Zero-point energy of HgBr₂ with the exact kinetic energy

In HgBr₂, let ρ₁ and ρ₂ be the vectors from the central Hg to the two Br atoms, in units of 2.425 Å, and θ the angle between them. Put uᵢ = 1/|ρᵢ|, zᵢ = 1 − uᵢ and d = cos θ + 1. With the commonest isotopes and the centre of mass removed, in cm⁻¹,

H = −0.03632(∇₁² + ∇₂²) − (0.1191∇₁ + 0.1191∇₂)² + V₁ + V₂ + 0.03632(u₁² + u₂²)(231000d − 55000d²) + W,
Vᵢ = 296000zᵢ² − 456000zᵢ³ + 30000000zᵢ⁶,
W = 1500z₁z₂.

The potential was fitted to B3LYP/def2-TZVPP gradients near equilibrium, except for the sixth powers, which were added to keep each Vᵢ above most of its quadratic term. The bend had its last coefficient reduced in size, to leave it one minimum. The rounded numbers define H. Bound the lowest of its levels E₀ ≤ E₁ ≤ … with zero angular momentum and no exchange symmetry imposed. All claims are about this model, not about experiment.

Bounds, including any figure marked "at least", are rounded outwards (lower ones down, upper ones up), and the coefficients of inequalities in the safe direction. Gaps and percentages come from the printed bounds.

Three steps lead to a solvable operator below H. The term with the sum of gradients is the central Hg atom's kinetic energy, which is nonnegative and is dropped. By Sturm's theorem Vᵢ ≥ 242000zᵢ². And completing squares, 1500z₁z₂ ≥ −750(z₁² + z₂²).

At zero angular momentum ψ depends only on the lengths ρᵢ and on c = cos θ, and on ρ₁ρ₂ψ each −∇ᵢ² acts as −∂²/∂ρᵢ² + uᵢ²L², with L² = −∂_c(1 − c²)∂_c. What is left therefore separates, since both bonds see the same angular operator L² + 231000d − 55000d². Its lowest levels λ are at least 678.96 and 2035.94, as found in Legendre polynomials with the potential among high degrees replaced by its minimum.

Each bond is then a Kratzer problem k(−∂²/∂ρ² + λu²) + Dz², with levels D(1 − g/n²) for g = D/k and n = v + ½ + √(g + λ + ¼), v = 0, 1, …. For Hg–Br, k = 0.03632 and D = 242000 − 750 = 241250, so g ≈ 6642350 and the lowest has n − √g ≈ 0.631766 and an energy of at least 118.23. Adding the two bonds' energies at the same λ, for quanta (v₁, v₂, angular), gives E₀ ≥ 236.46 from (0, 0, 0), E₁ ≥ 334.92 from (0, 0, 1), E₂ ≥ 423.42 from (0, 1, 0) and E₃ ≥ 423.42 from (1, 0, 0) (500 ms).

That bound on E₀ is 71.0 under the best upper bound below, or 23% of E₀. In the best trial state below (uncertified), the central atom's kinetic energy accounts for 44.6 of it, the lowered stretching curves for 21.7 and the cross terms for 0.3; the other 4.4 is gained by relaxing the state.

Now take ρ₁^2422.4 exp(−2421ρ₁) ρ₂^2422.4 exp(−2421ρ₂) (1 − cos θ)^510 times a polynomial in ρ₁, ρ₂ and cos θ. All integrals are rational multiples of its norm (3.3 s). The Ritz energy ε is an upper bound, and with E₁ ≥ 334.92 and the variance σ², Temple's lower bound is ε − σ²/(334.92 − ε), provided that the denominator is positive.

degree | functions | ε | σ² | Temple's bound | gap/E₀
0 | 1 | 310.0 | 1218 | 261.1 | 16%
2 | 10 | 307.5 | 45.74 | 305.8 | 0.55%
4 | 35 | 307.434 | 1.472 | 307.379 | 0.018%
6 | 84 | 307.4321 | 0.03397 | 307.4307 | 0.00046%
8 | 165 | 307.431983 | 0.0005798 | 307.431961 | 7.2×10⁻⁶%
10 | 286 | 307.431983 | 7.654×10⁻⁶ | 307.431981 | 6.5×10⁻⁷%

So 307.431981 ≤ E₀ ≤ 307.431983 for HgBr₂. The harmonic frequencies of this H are 276.403, 207.634, 65.893 and 65.893, and half their sum, 307.9115, is too high by at least 0.47. The best state has ⟨zᵢ⟩ = 0.000991 and ⟨d⟩ = 0.0020, uncertified.

Gaps and ratios use the printed bounds unless stated. Intermediate decimals and uncertified values are each rounded from full precision, but the half sum and the gain from relaxing use the printed ones. The final lower bound is the row of degree 10.